Cutting planes from counting electrons and coupling spins: 7 electrons in 7 orbitals of V(CO)H⁻ with its V–C bond stretched to 3.20 Å

V(CO)H⁻, linear at the metal, with its V–C bond stretched from 1.92 to 3.20 Å. It lies along z. Bond lengths in Å: C–O 1.15; V–H 1.68. We keep 7 electrons in 7 localized ROHF/def2-SVP orbitals of the sextet, and freeze the other 32. Filled in the mean field: 1 = πy(C–O). Half filled: 2 = σ*(V–H), 3 = dyz(V), 4 = dxz(V), 5 = dxy(V), 6 = dx²−y²(V). Empty: 7 = πy*(C–O).

H = Σ h_pq E_pq + ½ Σ (pq|rs)(E_pq E_rs − δ_qr E_ps), where E_pq = a_p†a_q + b_p†b_q, and a and b annihilate up and down electrons. Our bounds are for this finite model, defined by these rounded integrals, with h_pq = h_qp, (pq|rs) = (qp|rs) = (rs|pq) and all others zero. All energies are in millihartree.
h11 = −1833, h22 = −1168, h33 = −2312, h44 = −2312, h55 = −2331, h66 = −2331, h77 = −1381, h13 = 2, h17 = 34, h37 = 77
(11|11) = 650, (11|22) = 127, (11|33) = 135, (11|44) = 135, (11|55) = 128, (11|66) = 128, (11|77) = 515, (22|22) = 184, (22|33) = 242, (22|44) = 242, (22|55) = 242, (22|66) = 242, (22|77) = 149, (33|33) = 644, (33|44) = 596, (33|55) = 605, (33|66) = 605, (33|77) = 166, (44|44) = 644, (44|55) = 605, (44|66) = 605, (44|77) = 165, (55|55) = 664, (55|66) = 636, (55|77) = 156, (66|66) = 664, (66|77) = 156, (77|77) = 568
(13|13) = 1, (17|17) = 132, (23|23) = 6, (24|24) = 6, (25|25) = 5, (26|26) = 5, (27|27) = 1, (34|34) = 24, (35|35) = 25, (36|36) = 25, (37|37) = 6, (45|45) = 25, (46|46) = 25, (56|56) = 14
(11|13) = −11, (11|17) = −115, (11|37) = 27, (22|13) = 1, (22|17) = 14, (22|37) = −8, (33|13) = 2, (33|17) = 17, (33|26) = −5, (33|37) = −43, (44|13) = 2, (44|17) = 17, (44|26) = 5, (44|37) = −39, (55|13) = 2, (55|17) = 16, (55|37) = −41, (66|13) = 2, (66|17) = 16, (66|37) = −41, (77|13) = −1, (77|17) = 28, (77|37) = 27
(13|17) = 9, (23|36) = −2, (23|45) = 2, (24|35) = 2, (24|46) = 2, (25|34) = 5, (34|47) = −2, (35|46) = 11, (35|57) = −2, (36|45) = −11, (36|67) = −2, (45|67) = 1, (46|57) = −1

How far can a lower bound on the energy E of the lowest sextet be raised by linear inequalities that can be derived by hand, with no new matrix conditions? The variational 2-RDM (two-electron reduced density matrix) lower bound, or bootstrap, is a semidefinite program. Its unknowns are the one- and two-body moments (expectation values), and it minimizes ⟨H⟩ under conditions that the true state meets. The moments that it finds, the minimizer, need not be those of any state. They can be taken real, and averaged over spin rotations and the changes of orbitals' signs that leave H unchanged. For an open shell, averaging over rotations makes the program smaller but the bound weaker. We start with the sum rules ⟨N⟩ = 7, ⟨E_pq N⟩ = 7⟨E_pq⟩ and ⟨S²⟩ = 35/4, and with ⟨O†O⟩ ≥ 0 for every O that removes two electrons (the P condition), adds two (Q) or moves one (G). At each step we try several further conditions, and keep the cheapest that gains at least nine tenths as much as the best.

For orbital 1, say, n1 = E11, m1 = 2 − n1, q1 = n1 − 1, S1 is its spin, and z1, s1 and d1 project on zero, single and double occupation. A configuration lists the number of electrons in each orbital. The upper bound comes from a truncated configuration-interaction (CI) trial state, here CI in the configurations 2111110, 0111112 and 1111111, at −7721.816. Its main configurations, with their weights rounded down, are 2111110 98.2%, 0111112 1.5%, 1111111 0.19%. We build several such states with the help of full CI, which is affordable here, and pick one with a small error. Full CI also guides the search, by showing how much is left to gain. Numbers are computed in floating point unless they are called proved. Proved bounds are rounded outwards. Unproved energies and gains can be off by 1 in their last digit, as we round them so that they add up. Working uses the printed numbers, an expectation value given without working uses the unrounded moments, and a 0 may be a small number rounded.

Step 1. P, Q and G give −7725.365, which leaves a gap of 3.549. We show a few of the moments, rounded, in units of 10⁻⁴. We mostly pick ones that differ a lot from the trial state's, or that a test below depends on.
moment | meaning | trial state | minimizer
q2 | excess electrons in σ*(V–H) | 0 | 403
s2 | σ*(V–H) singly occupied | 10000 | 9595
z1 | πy(C–O) empty | 158 | 211
S1·S2 | spin correlation of πy(C–O) and σ*(V–H) | 0 | 110
S1·S4 | spin correlation of πy(C–O) and dxz(V) | 0 | 113
S1·S5 | spin correlation of πy(C–O) and dxy(V) | 0 | 111
E71² | a pair from πy(C–O) to πy*(C–O) | −2493 | −2807
Against the trial state, the minimizer changes the terms of H that move no electrons by +2.27. Among the others, it saves most on moving a pair from πy(C–O) to πy*(C–O) (−4.14).

To find the numbered tests, we scan thousands of simple inequalities at the minimizer, and pick a few that it breaks, favouring short ones with a large estimated gain.

(1) While πy(C–O) holds one electron, the other orbitals have spin 2 or 3, to make 5/2 in all. Then S1·S = ½(S² + S1² − (S − S1)²) is 7/4 or −5/4. So S1·S ≤ (7/4) s1.
⟨S1·S⟩ = ⟨¾ s1 + S1·S2 + S1·S3 + S1·S4 + S1·S5 + S1·S6 + S1·S7⟩ = ¾(56) + 110 + 110 + 113 + 111 + 111 + (−20) = 577
⟨(7/4) s1 − S1·S⟩ = (7/4)(56) − 577 = −479, which is impossible. The trial state gives 35.

(2) The spin of σ*(V–H) can couple to πy(C–O) only while that holds one electron, and S1·S2 is −¾ in a singlet and ¼ in a triplet. So S1·S2 ≤ ¼ s1.
⟨¼ s1 − S1·S2⟩ = ¼(56) − 110 = −96, which is impossible. The trial state gives 5.

(3) An odd number of electrons in πy(C–O) and πy*(C–O) leaves a net spin. With Y = m1 − 2 q2 − n7 + 1 and T = S1 + S7, Y + 2Tz is odd, so its square is at least 1, and averaging over rotations gives 3Y² + 4T² ≥ 3.
⟨Y²⟩ = ⟨5 + 3 m1 − 4 q2 − n7 + 2 z1 − 4 s2 + 2 d7 − 4 m1q2 − 2 m1n7 + 4 q2n7⟩ = 50000 + 3(477) − 4(403) − 792 + 2(211) − 4(9595) + 2(203) − 4(17) − 2(926) + 4(−272) = 8467
⟨T²⟩ = ⟨¾ s1 + ¾ s7 + 2 S1·S7⟩ = ¾(56) + ¾(387) + 2(−20) ≈ 292
⟨3Y² + 4T² − 3⟩ = 3(8467) + 4(292) − 30000 = −3431, which is impossible. The trial state gives 0.

A triangle inequality says that the probabilities of an occupation pattern on three spin orbitals and of its opposite have a nonnegative sum.
A condition's cost is its number of Lagrange multipliers: one for an equation or inequality, and r(r + 1)/2 for each spin block with r rows, which makes 3724 for P, Q and G. Its gain is the rise in the bound when we add it and solve again.
condition | cost | gain
(1) alone | 1 | 1.177
(2) alone | 1 | 0.242
(3) alone | 1 | 1.502
(1), (2) and (3) | 3 | 2.113
(1) for every choice of orbitals | 7 | 2.374
(2) for every choice of orbitals | 42 | 1.955
(3) for every choice of orbitals | 105 | 1.502
all triangle inequalities | 728 | 2.213
We keep (1) for every choice of orbitals, and the gap falls to 1.175.

Step 2.
moment | meaning | trial state | minimizer
n7 | electrons in πy*(C–O) | 336 | 862
m1n7 | holes in πy(C–O) times electrons in πy*(C–O) | 652 | 941
m1q3 | holes in πy(C–O) times excess electrons in dyz(V) | 0 | −117
q5q6 | excess electrons in dxy(V) times excess electrons in dx²−y²(V) | 0 | −199
E71 | an electron from πy(C–O) to πy*(C–O) | 542 | 641

(4) An orbital that is empty or doubly occupied acts as a spin ½ (Anderson's pseudospin), which adding a pair flips. W = ¼[(n1 − 1)(n3 − 1) − (E13² + E31²)] is a product of the pseudospins of πy(C–O) and dyz(V). It is ¼ or −¾ if neither is singly occupied, and otherwise 0. So W ≤ ¼(1 − s3).
⟨¼(1 − s3) − W⟩ = ⟨¼ − ¼ q3 − ¼ s3 + ¼ m1q3 + ½ E31²⟩ = 2500 − ¼(−16) − ¼(9980) + ¼(−117) + ½(0) = −20.25, which is impossible. The trial state gives 0.

(5) X = n7 − m1, the electrons in πy(C–O) and πy*(C–O) less 2, takes integer values, so X² ≥ X.
⟨X⟩ = ⟨n7 − m1⟩ = 862 − 487 = 375
⟨X²⟩ = ⟨m1 + n7 + 2 z1 + 2 d7 − 2 m1n7⟩ = 487 + 862 + 2(166) + 2(160) − 2(941) = 119
⟨½X(X − 1)⟩ = ½(119) − ½(375) = −128, which is impossible. The trial state gives 0.

(6) Let F be the part of H on dxy(V), dx²−y²(V) and πy*(C–O), with the mean field of electrons outside (2 in orbital 1, 1 in orbital 2, 1 in orbital 3, 1 in orbital 4), which makes h55 = −650.5, h66 = −650.5, h77 = −6.5, h56 = 0, h57 = 0 and h67 = 0.
Diagonalizing it for each number of electrons and spin that can occur there, and rounding down to eighths, shows that F is at least: (0, 0) 0, (1, ½) −650.5, (2, 0) −651, (2, 1) −679, (3, ½) −373.5, (3, 3/2) −373.5, (4, 0) 432, (4, 1) 432, (5, ½) 1461.5, (6, 0) 3045.
With X = n5 + n6 + n7 − 2, it follows that F ≥ L = −679.5 + 138 X + 167 X². This is a subsystem constraint.
As plain numbers, the minimizer has ⟨F⟩ = −651.14, ⟨X⟩ = 0.0369 and ⟨X²⟩ = 0.1709, so ⟨F − L⟩ = −651.14 + 679.5 − 138(0.0369) − 167(0.1709) ≈ −5.27, which is impossible. The trial state gives 4.22. Mixing in 5.27/9.49 ≈ 56% of the trial state would repair it, so alone it can close at most that much of the gap.

condition | cost | gain
(4) alone | 1 | 0.018
(5) alone | 1 | 0.511
(6) alone | 1 | 0.070
(5) for every choice of orbitals | 21 | 0.511
(4) for every choice of orbitals | 42 | 0.151
(2) for every choice of orbitals | 42 | 0.022
all triangle inequalities | 728 | 0.630
The last addition has cut the gain of (2) for every choice of orbitals from 1.955 to 0.022. We keep all triangle inequalities, and the gap falls to 0.545.

Step 3.
moment | meaning | trial state | minimizer
m1n7 | holes in πy(C–O) times electrons in πy*(C–O) | 652 | 703
S1·S3 | spin correlation of πy(C–O) and dyz(V) | 0 | 25
S2·S7 | spin correlation of σ*(V–H) and πy*(C–O) | 0 | 32
S4·S7 | spin correlation of dxz(V) and πy*(C–O) | 0 | 36
E71² | a pair from πy(C–O) to πy*(C–O) | −2493 | −2548

(7) X = q2 + n7 − m1, the electrons in πy(C–O), σ*(V–H) and πy*(C–O) less 3, takes integer values, so X² ≥ X.
⟨X⟩ = ⟨q2 + n7 − m1⟩ = 30 + 408 − 367 = 71
⟨X²⟩ = ⟨1 + m1 + n7 + 2 z1 − s2 + 2 d7 − 2 m1q2 − 2 m1n7 + 2 q2n7⟩ = 10000 + 367 + 408 + 2(167) − 9970 + 2(168) − 2(30) − 2(703) + 2(0) = 9
⟨½X(X − 1)⟩ = ½(9) − ½(71) = −31, which is impossible. The trial state gives 0.

(8) Let T = S1 + S7, the spin of πy(C–O) and πy*(C–O), and R = S − T. They must couple to spin 5/2, so T·S = ½(S² + T² − R²) is 0 if T² = 0, and otherwise has these ranges: T² = ¾, −5/4 to 7/4; T² = 2, −5/2 to 7/2. So 7 T² − 3 T·S ≥ 0.
⟨T²⟩ = ⟨¾ s1 + ¾ s7 + 2 S1·S7⟩ = ¾(33) + ¾(72) + 2(−19) ≈ 41
⟨T·R⟩ = ⟨S1·S2 + S1·S3 + S1·S4 + S1·S5 + S1·S6 + S2·S7 + S3·S7 + S4·S7 + S5·S7 + S6·S7⟩ = −19 + 25 + (−3) + 25 + 25 + 32 + 9 + 36 + 8 + 7 = 145
With T·S = T² + T·R, ⟨7 T² − 3 T·S⟩ = ⟨4 T² − 3 T·R⟩ = 4(41) − 3(145) = −271, which is impossible. The trial state gives 0.

(9) W = S1·S7 − 2 S1·S3 vanishes unless πy(C–O) has an unpaired electron. If only orbital 7 has one too, W ≥ −¾, and if only 3 has, W ≥ −½. If both have, W is −¼ in the quartet and ¼ ± ½√7 in the doublets. So, rounding down, W ≥ −(9/8) s1.
⟨(9/8) s1 + S1·S7 − 2 S1·S3⟩ = (9/8)(33) + (−19) − 2(25) ≈ −32, which is impossible. The trial state gives 7.8. So alone it can close at most 32/39.8 ≈ 80% of the gap.

condition | cost | gain
(7) alone | 1 | 0.194
(8) alone | 1 | 0.226
(9) alone | 1 | 0.009
(5) alone | 1 | 0.007
(7), (8) and (9) | 3 | 0.243
(8) for every choice of orbitals | 21 | 0.231
(5) for every choice of orbitals | 21 | 0.007
(7) for every choice of orbitals | 35 | 0.196
(9) for every choice of orbitals | 210 | 0.032
We keep (8) alone, and the gap falls to 0.319.

Step 4. The unit is now 10⁻⁵.
moment | meaning | trial state | minimizer
d7 | πy*(C–O) doubly occupied | 1582 | 1638
q5q6 | excess electrons in dxy(V) times excess electrons in dx²−y²(V) | 0 | −66
S1·S3 | spin correlation of πy(C–O) and dyz(V) | −2 | 194
S2·S7 | spin correlation of σ*(V–H) and πy*(C–O) | 1 | 222
E73 | an electron from dyz(V) to πy*(C–O) | 0 | 427
Against the trial state, the minimizer changes the terms of H that move no electrons by +0.89. Among the others, it saves most on moving an electron from dyz(V) to πy*(C–O) (−0.51), then a pair from πy(C–O) to πy*(C–O) (−0.40).

(10) The spin of σ*(V–H) can couple to πy*(C–O) only while that holds one electron. So S2·S7 ≤ ¼ s7.
⟨¼ s7 − S2·S7⟩ = ¼(372) − 222 = −129, which is impossible. The trial state gives 48. So alone it can close at most 129/177 ≈ 73% of the gap.

(11) X = −q5 − q6, or 2 less the electrons in dxy(V) and dx²−y²(V), takes integer values, so X² ≥ X.
⟨X⟩ = ⟨−q5 − q6⟩ = −(−79) − (−78) = 157
⟨X²⟩ = ⟨2 − s5 − s6 + 2 q5q6⟩ = 200000 − 99921 − 99922 + 2(−66) = 25
⟨½X(X − 1)⟩ = ½(25) − ½(157) = −66, which is impossible. The trial state gives 0.

(12) W = S1·S2 − 3 S1·S3 vanishes unless πy(C–O) has an unpaired electron. If only orbital 2 has one too, W ≥ −¾, and if only 3 has, W ≥ −¾. If both have, W is −½ in the quartet and ½ ± ½√13 in the doublets. So, rounding down, W ≥ −(11/8) s1.
⟨(11/8) s1 + S1·S2 − 3 S1·S3⟩ = (11/8)(258) + (−180) − 3(194) ≈ −407, which is impossible. The trial state gives 275. So alone it can close at most 407/682 ≈ 60% of the gap.

condition | cost | gain
(10) alone | 1 | 0.003
(11) alone | 1 | 0.008
(12) alone | 1 | 0.009
(7) alone | 1 | 0.008
(11) for every choice of orbitals | 21 | 0.013
(7) for every choice of orbitals | 35 | 0.011
(10) for every choice of orbitals | 42 | 0.013
(12) for every choice of orbitals | 210 | 0.012
We keep (11) for every choice of orbitals, and the gap falls to 0.306.

Step 5.
moment | meaning | trial state | minimizer
z1 | πy(C–O) empty | 1582 | 1630
S1·S2 | spin correlation of πy(C–O) and σ*(V–H) | −1 | −177
S1·S3 | spin correlation of πy(C–O) and dyz(V) | −2 | 177
S2·S7 | spin correlation of σ*(V–H) and πy*(C–O) | 1 | 196
E73 | an electron from dyz(V) to πy*(C–O) | 0 | 432

(13) Let T = S1 + S2, the spin of πy(C–O) and σ*(V–H), and R = S − T. They must couple to spin 5/2, so T·S = ½(S² + T² − R²) is 0 if T² = 0, and otherwise has these ranges: T² = ¾, −5/4 to 7/4; T² = 2, −5/2 to 7/2. So 7 + 14 T² − 10 T·S ≥ 0.
⟨T²⟩ = ⟨¾ s1 + ¾ s2 + 2 S1·S2⟩ = ¾(236) + ¾(99974) + 2(−177) = 74803.5
⟨T·R⟩ = ⟨S1·S3 + S1·S4 + S1·S5 + S1·S6 + S1·S7 + S2·S3 + S2·S4 + S2·S5 + S2·S6 + S2·S7⟩ = 177 + 37 + 177 + 177 + (−155) + 24988 + 24991 + 24988 + 24988 + 196 = 100564
With T·S = T² + T·R, ⟨7 + 14 T² − 10 T·S⟩ = ⟨7 + 4 T² − 10 T·R⟩ = 700000 + 4(74803.5) − 10(100564) = −6426, which is impossible. The trial state gives 2089. So alone it can close at most 6426/8515 ≈ 75% of the gap.

(14) W = 3 S1·S7 − 2 S1·S3 vanishes unless πy(C–O) has an unpaired electron. If only orbital 7 has one too, W ≥ −9/4, and if only 3 has, W ≥ −½. If both have, W is ¼ in the quartet and −¼ ± ½√19 in the doublets. So, rounding down, W ≥ −(5/2) s1.
⟨(5/2) s1 + 3 S1·S7 − 2 S1·S3⟩ = (5/2)(236) + 3(−155) − 2(177) = −229, which is impossible. The trial state gives 53. So alone it can close at most 229/282 ≈ 81% of the gap.

(15) The spin of πy(C–O) can't pair fully with σ*(V–H) and πy*(C–O) at once. They have spin j ≤ 1, and its product with a spin ½ is at least −(j + 1)/2. So S1·(S2 + S7) ≥ −s1.
⟨s1 + S1·S2 + S1·S7⟩ = 236 + (−177) + (−155) = −96, which is impossible. The trial state gives 48. So alone it can close at most 96/144 ≈ 67% of the gap.

condition | cost | gain
(13) alone | 1 | 0.002
(14) alone | 1 | 0.008
(15) alone | 1 | 0.002
(13) for every choice of orbitals | 21 | 0.006
(10) for every choice of orbitals | 42 | 0.011
(15) for every choice of orbitals | 105 | 0.002
(14) for every choice of orbitals | 210 | 0.010
(12) for every choice of orbitals | 210 | 0.011
We keep (10) for every choice of orbitals, and the gap falls to 0.295.

Erdahl's T1 condition is ⟨O†O + OO†⟩ ≥ 0 for any sum O of products of three annihilators. The three-body terms cancel. T2 is like T1, but for products of a creator followed by two annihilators. T2′ extends T2 by letting each of its two squares add its own single annihilators, on any of the same orbitals, to O.
These five additions cost 799, and close 92% of the gap. Leaving out each addition in turn would lose 0.006, 0.027, 0.051, 0.011 and 0.011. For comparison, P, Q and G would leave 0.204 with all of T1 at a cost of 6958, or 0.200 with all of T2′ at a cost of 74781. On top of all of T2′, our inequalities would add next to nothing.

For the member of the multiplet with Sz = S, which S₊ annihilates, instead of the average over rotations, P, Q and G alone would cost 10675 and leave an energy gap of 0.200.

For the conditions that we kept, the Lagrange multipliers write H as a constant plus terms with nonnegative expectation values (a sum-of-squares certificate, too long to print). Rounding them and the trial state, checking in exact arithmetic and rounding the result outwards proves −7722.111 ≤ E ≤ −7721.815.
Evaluating the certificate in the trial state shows where the remaining gap is, rounded so as to add up: 0.041 in P, 0.114 in Q, 0.135 in G and 0.005 in (10) for every choice of orbitals. The other conditions have under 0.001 each. Full CI gives −7722.016, so 0.200 of the gap is the trial state's own error.